6 particles with the Coulomb repulsion 1/r in a periodic 2D cell

6 identical classical particles lie in a periodic cell of area 6, which is a 1 : √2 rectangle. They and their images interact by v(r) = 1/r, in a uniform neutralizing background. Enclose e₀, the least value of the energy per particle e.

Bounds, including those on the frustration, are rounded outwards (lower ones down, upper ones up). Gaps come from the printed bounds.

The edges are 2.06, 2.913, and the wave exp(2πik·x) with indices (n₁ n₂) has k² = q/8.485, where q = 2n₁² + n₂². Take Ewald's split v = s + w with s = erfc(√π r)/r, and let a hat denote the Fourier transform. Then e = b + ½ Σ s(r) + ½ Σ m ŵ(k). The first sum is over a particle's partners and images, averaged over particles, and the second over k ≠ 0, with m = |Σ exp(2πik·x)|²/36. The constant is b = [−ŝ(0) − w(0)]/2 = −2. Both sums are nonnegative, and a particle's own images give 1.18×10⁻⁷, so e₀ ≥ −2.0000.

A Bravais lattice fits if its reciprocal basis has integer indices with determinant ±6. The best found are:
basis | q | first three r (partners) | ½ Σ s | ½ Σ m ŵ | e, at most
(2 1) (0 3) | 9, 9 | 1.03 (4), 1.189 (2), 1.682 (2) | 0.021534 | 0.021534 | −1.95693
(2 0) (1 3) | 8, 11 | 0.971 (2), 1.139 (4), 1.784 (4) | 0.02298 | 0.02298 | −1.95404
(2 0) (0 3) | 8, 9 | 0.971 (2), 1.03 (2), 1.415 (4) | 0.025484 | 0.025484 | −1.94903
(1 2) (2 −2) | 6, 12 | 0.841 (2), 1.189 (2), 1.456 (4) | 0.0445 | 0.0445 | −1.9110
None of 304 numerical descents beats the first.

Following Delsarte and Yudin, move a function g(x) = Σ g_k cos(2πk·x)/6 from the first sum to the second. Both stay nonnegative if g lies below s summed over images and g_k ≥ −ŵ(k), and the bound rises by [g₀ − g(0)]/2. Linear programs find g, and Taylor bounds on boxes prove the inequality. Gaps are relative to the 0.0431 between b and the upper bound. Unused waves have g_k = 0, so their ½ Σ m ŵ is dropped, which is listed for the best trial on the same scale. The relaxed (dual) optimum can give an unused wave an impossible m ≤ −0.002, and the first with k² < 5.5 is named.
q up to | waves | lower bound | gap | dropped | violated | seconds
2 | 4 | −1.9918 | 81% | 50% | m(1 1) = −0.30 | 0.1
4 | 10 | −1.9801 | 54% | 50% | m(2 0) = −0.16 | 0.2
9 | 22 | −1.96582 | 21% | 5.6% | m(0 4) = −0.24 | 0.2
19 | 46 | −1.95741 | 1.1% | under 0.1% | m(3 2) = −0.098 | 0.1
27 | 64 | −1.95732 | 0.90% | under 0.1% | m(2 6) = −0.017 | 0.4
41 | 92 | −1.95732 | 0.90% | under 0.1% | m(2 6) = −0.017 | 0.09
So −1.95732 ≤ e₀ ≤ −1.95693.

Some waves of the best certificate, with m averaged over those related by symmetry (uncertified; 0 means zero within the solvers' tolerance):
indices | number | q | k | ŵ | ŵ + g_k | m, relaxed | m, trial
(0 1) | 2 | 1 | 0.343 | 1.13 | 1.07 | 0 | 0
(1 0) | 2 | 2 | 0.485 | 0.461 | 0.390 | 0 | 0
(1 1) | 4 | 3 | 0.595 | 0.229 | 0.172 | 0 | 0
(0 2) | 2 | 4 | 0.687 | 0.124 | 0.0574 | 0 | 0
(1 2) | 4 | 6 | 0.841 | 0.0417 | 0 | 0.0036 | 0
(2 0) | 2 | 8 | 0.971 | 0.0154 | 0 | 0.0059 | 0
(0 3) | 2 | 9 | 1.030 | 0.00955 | 0 | 0.99 | 1
(2 1) | 4 | 9 | 1.030 | 0.00955 | 0 | 0.47 | 0.50
(1 3) | 4 | 11 | 1.139 | 0.00379 | 0 | 0.00097 | 0
(2 2) | 4 | 12 | 1.189 | 0.00242 | 0 | 0.56 | 0.50
Over all waves, and from unrounded values, the trial's ½ Σ (ŵ + g_k) m is under 1% of the gap, and its pairs' s − g is the rest.

The infinite triangular crystal has e = −1.960516. This cell provably frustrates it, by between 0.0031 and 0.0036 per particle.